A ground-state mean from energy bounds: an Ising–XXZ model on a graph of five sites and six bonds

Each site has a spin ½ with Pauli matrices X, Y, Z, and a string is a product of these. Enclose ⟨O⟩ in any ground state, for
  (a) H = −Z₁Z₂ − 3Z₁Z₃ − Z₂Z₃ − Z₂Z₄ − Z₃Z₄ − Z₃Z₅ + X₂X₃ + Y₂Y₃
    O = −X₂X₃
  (b) H = Z₁Z₂ + 3Z₁Z₃ − 3Z₂Z₃ + Z₂Z₄ + 3Z₃Z₄ − 3Z₃Z₅ + 3X₁X₃ + 3Y₁Y₃ + X₂X₄ + Y₂Y₄
    O = −X₁X₃ − X₂X₄
  (c) H = −4Z₁Z₂ − 4Z₁Z₃ − 4Z₂Z₃ − 4Z₂Z₄ − 4Z₃Z₄ − 4Z₃Z₅ + 3X₂X₃ + 3Y₂Y₃
    O = −Y₂Y₃

Bounds are rounded outwards (lower ones down, upper ones up). Percentages come from the rounded numbers as printed.

(a) For an upper bound, take the uniform mixture with Z₁Z₂ = Z₁Z₃ = Z₃Z₄ = Z₃Z₅ = 1. Only products of the fixed strings have nonzero means, so ⟨Z₂Z₃⟩ = ⟨Z₂Z₄⟩ = 1, ⟨X₂X₃⟩ = ⟨Y₂Y₃⟩ = 0. This gives ⟨H⟩ = −1 − 3 − 1 − 1 − 1 − 1 = −8.

If K = H + λO has ⟨K⟩ ≥ L in every state, then in a ground state λ⟨O⟩ is at least L minus the trial energy.

For λ = 1, K = −Z₁Z₂ − 3Z₁Z₃ − Z₂Z₃ − Z₂Z₄ − Z₃Z₄ − Z₃Z₅ + Y₂Y₃. On any set of mutually anticommuting strings P, Σ⟨P⟩² ≤ 1, because the operator Σ⟨P⟩P has the mean Σ⟨P⟩² and squares to that same number. These inequalities can be added with weights. The weighted sets
  1 × {Z₂Z₃}
  1 × {Z₁Z₂, Y₂Y₃}
  3 × {Z₁Z₃, Y₂Y₃}
  1 × {Z₂Z₄, Y₂Y₃}
  1 × {Z₃Z₄, Y₂Y₃}
  1 × {Z₃Z₅, Y₂Y₃}
add up to ⟨Z₁Z₂⟩² + 3⟨Z₁Z₃⟩² + ⟨Z₂Z₃⟩² + ⟨Z₂Z₄⟩² + ⟨Z₃Z₄⟩² + ⟨Z₃Z₅⟩² + 7⟨Y₂Y₃⟩² ≤ 8. By Cauchy–Schwarz, with each squared coupling divided by its coefficient in that sum,
  ⟨K⟩² ≤ 8·(1 + 9/3 + 1 + 1 + 1 + 1 + 1/7) = 456/7,
so ⟨O⟩ ≥ (−√(456/7) + 8) ≥ −0.072.

For λ = −3, K = −Z₁Z₂ − 3Z₁Z₃ − Z₂Z₃ − Z₂Z₄ − Z₃Z₄ − Z₃Z₅ + 4X₂X₃ + Y₂Y₃. The weighted sets
  4 × {Z₁Z₂, X₂X₃}
  12 × {Z₁Z₃, X₂X₃}
  3 × {Z₂Z₃}
  4 × {Z₂Z₄, Y₂Y₃}
  4 × {Z₃Z₄, X₂X₃}
  2 × {Z₃Z₅, X₂X₃}
  2 × {Z₃Z₅, Y₂Y₃}
add up to 4⟨Z₁Z₂⟩² + 12⟨Z₁Z₃⟩² + 3⟨Z₂Z₃⟩² + 4⟨Z₂Z₄⟩² + 4⟨Z₃Z₄⟩² + 4⟨Z₃Z₅⟩² + 22⟨X₂X₃⟩² + 6⟨Y₂Y₃⟩² ≤ 31. By Cauchy–Schwarz,
  ⟨K⟩² ≤ 31·(1/4 + 9/12 + 1/3 + 1/4 + 1/4 + 1/4 + 16/22 + 1/6) = 4061/44,
so ⟨O⟩ ≤ (√(4061/44) − 8)/3 ≤ 0.536.

Hence −0.072 ≤ ⟨O⟩ ≤ 0.536, which is 30% of [−1, 1]. Numerically (uncertified) ⟨O⟩ ≈ 0.000.

(b) For an upper bound, take these blocks side by side (unnormalized, with Z = 1 on ↑):
  4|↑↓↓⟩ − |↓↑↓⟩ on sites 1, 3 and 5, with ⟨Z₁⟩ = ⟨Z₃Z₅⟩ = 15/17, ⟨Z₃⟩ = −15/17, ⟨X₁X₃⟩ = ⟨Y₁Y₃⟩ = −8/17, ⟨Z₁Z₃⟩ = −1
  |↑↓⟩ − 6|↓↑⟩ on sites 2 and 4, with ⟨Z₂⟩ = −35/37, ⟨Z₄⟩ = 35/37, ⟨X₂X₄⟩ = ⟨Y₂Y₄⟩ = −12/37, ⟨Z₂Z₄⟩ = −1
A term's mean is the product of its parts' means in the blocks. This gives ⟨H⟩ = (15/17)·(−35/37) + 3·(−1) − 3·(−35/37)·(−15/17) − 1 + 3·(−15/17)·(35/37) − 3·(15/17) + 3·(−8/17) + 3·(−8/17) − 12/37 − 12/37 ≤ −15.9618.

For λ = 1, K = Z₁Z₂ + 3Z₁Z₃ − 3Z₂Z₃ + Z₂Z₄ + 3Z₃Z₄ − 3Z₃Z₅ + 2X₁X₃ + 3Y₁Y₃ + Y₂Y₄. The weighted sets
  2 × {Z₁Z₂, X₁X₃}
  5 × {Z₁Z₃}
  5 × {Z₂Z₃, X₁X₃}
  1 × {Z₂Z₃, Y₁Y₃}
  2 × {Z₂Z₄}
  3 × {Z₃Z₄, Y₁Y₃}
  3 × {Z₃Z₄, Y₂Y₄}
  6 × {Z₃Z₅, Y₁Y₃}
add up to 2⟨Z₁Z₂⟩² + 5⟨Z₁Z₃⟩² + 6⟨Z₂Z₃⟩² + 2⟨Z₂Z₄⟩² + 6⟨Z₃Z₄⟩² + 6⟨Z₃Z₅⟩² + 7⟨X₁X₃⟩² + 10⟨Y₁Y₃⟩² + 3⟨Y₂Y₄⟩² ≤ 27. By Cauchy–Schwarz,
  ⟨K⟩² ≤ 27·(1/2 + 9/5 + 9/6 + 1/2 + 9/6 + 9/6 + 4/7 + 9/10 + 1/3) = 8604/35,
so ⟨O⟩ ≥ (−√(8604/35) + 15.9618) ≥ 0.282.

For λ = −4, K = Z₁Z₂ + 3Z₁Z₃ − 3Z₂Z₃ + Z₂Z₄ + 3Z₃Z₄ − 3Z₃Z₅ + 7X₁X₃ + 3Y₁Y₃ + 5X₂X₄ + Y₂Y₄. The weighted sets
  2 × {Z₁Z₂, X₁X₃}
  3 × {Z₁Z₃}
  4 × {Z₂Z₃, X₁X₃}
  1 × {Z₂Z₃, X₂X₄}
  1 × {Z₂Z₄}
  4 × {Z₃Z₄, X₂X₄}
  1 × {Z₃Z₄, Y₂Y₄}
  2 × {Z₃Z₅, X₁X₃}
  3 × {Z₃Z₅, Y₁Y₃}
add up to 2⟨Z₁Z₂⟩² + 3⟨Z₁Z₃⟩² + 5⟨Z₂Z₃⟩² + ⟨Z₂Z₄⟩² + 5⟨Z₃Z₄⟩² + 5⟨Z₃Z₅⟩² + 8⟨X₁X₃⟩² + 3⟨Y₁Y₃⟩² + 5⟨X₂X₄⟩² + ⟨Y₂Y₄⟩² ≤ 21. By Cauchy–Schwarz,
  ⟨K⟩² ≤ 21·(1/2 + 9/3 + 9/5 + 1 + 9/5 + 9/5 + 49/8 + 9/3 + 25/5 + 1) = 21021/40,
so ⟨O⟩ ≤ (√(21021/40) − 15.9618)/4 ≤ 1.741.

Hence 0.282 ≤ ⟨O⟩ ≤ 1.741, which is 36% of [−2, 2]. Numerically ⟨O⟩ ≈ 1.034.

(c) For an upper bound, take the uniform mixture with Z₁Z₂ = Z₁Z₃ = Z₃Z₄ = Z₃Z₅ = 1. Then ⟨Z₂Z₃⟩ = ⟨Z₂Z₄⟩ = 1, ⟨X₂X₃⟩ = ⟨Y₂Y₃⟩ = 0. This gives ⟨H⟩ = −4 − 4 − 4 − 4 − 4 − 4 = −24.

For λ = 3, K = −4Z₁Z₂ − 4Z₁Z₃ − 4Z₂Z₃ − 4Z₂Z₄ − 4Z₃Z₄ − 4Z₃Z₅ + 3X₂X₃. The weighted sets
  1 × {Z₁Z₂, X₂X₃}
  1 × {Z₁Z₃, X₂X₃}
  1 × {Z₂Z₃}
  1 × {Z₂Z₄, X₂X₃}
  1 × {Z₃Z₄, X₂X₃}
  1 × {Z₃Z₅, X₂X₃}
add up to ⟨Z₁Z₂⟩² + ⟨Z₁Z₃⟩² + ⟨Z₂Z₃⟩² + ⟨Z₂Z₄⟩² + ⟨Z₃Z₄⟩² + ⟨Z₃Z₅⟩² + 5⟨X₂X₃⟩² ≤ 6. By Cauchy–Schwarz,
  ⟨K⟩² ≤ 6·(16 + 16 + 16 + 16 + 16 + 16 + 9/5) = 2934/5,
so ⟨O⟩ ≥ (−√(2934/5) + 24)/3 ≥ −0.075.

For λ = −4, K = −4Z₁Z₂ − 4Z₁Z₃ − 4Z₂Z₃ − 4Z₂Z₄ − 4Z₃Z₄ − 4Z₃Z₅ + 3X₂X₃ + 7Y₂Y₃. The weighted sets
  2 × {Z₁Z₂, X₂X₃}
  1 × {Z₁Z₃, X₂X₃}
  2 × {Z₂Z₃}
  1 × {Z₁Z₃, Y₂Y₃}
  2 × {Z₂Z₄, Y₂Y₃}
  2 × {Z₃Z₄, Y₂Y₃}
  2 × {Z₃Z₅, Y₂Y₃}
add up to 2⟨Z₁Z₂⟩² + 2⟨Z₁Z₃⟩² + 2⟨Z₂Z₃⟩² + 2⟨Z₂Z₄⟩² + 2⟨Z₃Z₄⟩² + 2⟨Z₃Z₅⟩² + 3⟨X₂X₃⟩² + 7⟨Y₂Y₃⟩² ≤ 12. By Cauchy–Schwarz,
  ⟨K⟩² ≤ 12·(16/2 + 16/2 + 16/2 + 16/2 + 16/2 + 16/2 + 9/3 + 49/7) = 696,
so ⟨O⟩ ≤ (√696 − 24)/4 ≤ 0.596.

Hence −0.075 ≤ ⟨O⟩ ≤ 0.596, which is 34% of [−1, 1]. Numerically ⟨O⟩ ≈ 0.000.